The third gap of the optical superlattice 5 cos 4x + 8 cos 6x

An atom on the infinite line has H = −d²/dx² + V with V = 5 cos 4x + 8 cos 6x, of period π, in recoil units. Bound the gap between bands 3 and 4.

Bounds are rounded outwards (lower ones down, upper ones up). Percentages, and bounds on the gap for this V, come from the printed numbers.

V is even, so by Floquet theory gap n lies between the levels aₙ and bₙ that grow out of cos nx and sin nx. Here they are a₃ and b₃, of antiperiod π. Subdividing the period proves V ≥ v = −11, against −13 from the amplitudes alone.

a₃ is the second level among cos x, cos 3x, cos 5x, …, where
V cos x = 2.5 cos 3x + 6.5 cos 5x + 4 cos 7x
V cos 3x = 2.5 cos x + 4 cos 3x + 2.5 cos 7x + 4 cos 9x
V cos 5x = 6.5 cos x + 2.5 cos 9x + 4 cos 11x
Twice the mean of f(H − E)g, for f and g up to cos 5x, is the matrix

  [1 − E, 2.5, 6.5]
  [2.5, 13 − E, 0]
  [6.5, 0, 25 − E]

At E = 13.39 its pivots in Gaussian elimination (exact in sign) are −12.4, 0.114 and −0.0111. As two are negative, min–max gives a₃ < 13.39. On the omitted waves H − E ≥ q² + v − E, where q ≥ 7 is the wave number. So the Schur complement is at least the matrix minus Σ uuᵀ/(q² + v − E), with u each wave's column of couplings. For the lower bound take E = 12.77:

omitted | u | denominator
cos 7x | (4, 2.5, 0) | 49 − 11 − 12.77 = 25.23
cos 9x | (0, 4, 2.5) | 81 − 11 − 12.77 = 57.23
cos 11x | (0, 0, 4) | 121 − 11 − 12.77 = 97.23

The entries that change are
(1, 1): −11.77 − 16/25.23 ≈ −12.404166
(1, 2): 2.5 − 10/25.23 ≈ 2.103646
(2, 2): 0.23 − 6.25/25.23 − 16/57.23 ≈ −0.297295
(2, 3): 0 − 10/57.23 ≈ −0.174734
(3, 3): 12.23 − 6.25/57.23 − 16/97.23 ≈ 11.956233

The pivots become −12.4, 0.0595 and 0.893. As only one is negative, a₃ ≥ 12.77.

b₃ is the second level among sin x, sin 3x, sin 5x, …, where
V sin x = −2.5 sin 3x − 1.5 sin 5x + 4 sin 7x
V sin 3x = −2.5 sin x − 4 sin 3x + 2.5 sin 7x + 4 sin 9x
V sin 5x = −1.5 sin x + 2.5 sin 9x + 4 sin 11x
Up to sin 5x the matrix is

  [1 − E, −2.5, −1.5]
  [−2.5, 5 − E, 0]
  [−1.5, 0, 25 − E]

At E = 6.18 its pivots are −5.18, 0.0266 and −0.475. As two are negative, b₃ < 6.18. For the lower bound take E = 5.97:

omitted | u | denominator
sin 7x | (4, 2.5, 0) | 49 − 11 − 5.97 = 32.03
sin 9x | (0, 4, 2.5) | 81 − 11 − 5.97 = 64.03
sin 11x | (0, 0, 4) | 121 − 11 − 5.97 = 104.03

The entries that change are
(1, 1): −4.97 − 16/32.03 ≈ −5.46953
(1, 2): −2.5 − 10/32.03 ≈ −2.81221
(2, 2): −0.97 − 6.25/32.03 − 16/64.03 ≈ −1.41501
(2, 3): 0 − 10/64.03 ≈ −0.15618
(3, 3): 19.03 − 6.25/64.03 − 16/104.03 ≈ 18.77859

The pivots become −5.47, 0.0309 and 6.95. As only one is negative, b₃ ≥ 5.97.

So 6.59 ≤ a₃ − b₃ ≤ 7.42. With other numbers of waves in each sector:

waves | b₃ | a₃ | uncertainty/gap | time
2 | [5.93, 6.21] | [12.58, 13.51] | 18% | 3 ms
3 | [5.97, 6.18] | [12.77, 13.39] | 12% | 2 ms
4 | [5.98, 6.18] | [12.88, 13.14] | 6.7% | 2 ms
5 | [6.00804, 6.00858] | [12.9194, 12.9236] | 0.069% | 2 ms
6 | [6.00807, 6.00841] | [12.9196, 12.9215] | 0.032% | 2 ms
7 | [6.00808, 6.00825] | [12.91976, 12.92000] | 0.0059% | 3 ms
8 | [6.00809145, 6.00809179] | [12.9197806, 12.9197837] | 5.0×10⁻⁵% | 3 ms

The gap therefore lies in [6.91168881, 6.91169225]. Against a₃ ≈ 12.920, the upper bound from three waves, 13.390, is 0.470 too high and the lower one, 12.773, is 0.147 too low. Using the smallest denominator throughout would leave it 0.460 too low. Aronszajn's projection of V − v on the same waves leaves it 0.114 too low.

Perturbatively, a₃ − b₃ is about twice the amplitude for scattering from wave number −3 to 3. Keeping only forward steps:
−3 → 3: 4
Twice that is about 8.00, which is 1.16 times the true value.

Changing one amplitude:

amplitude of cos 6x | a₃ − b₃
−8 | [−6.92, −6.91]
0 | 0, as the period shortens
4 | [3.47, 3.48]
8 | [6.91, 6.92]
16 | [13.6, 13.7]
24 | [20.4, 20.5]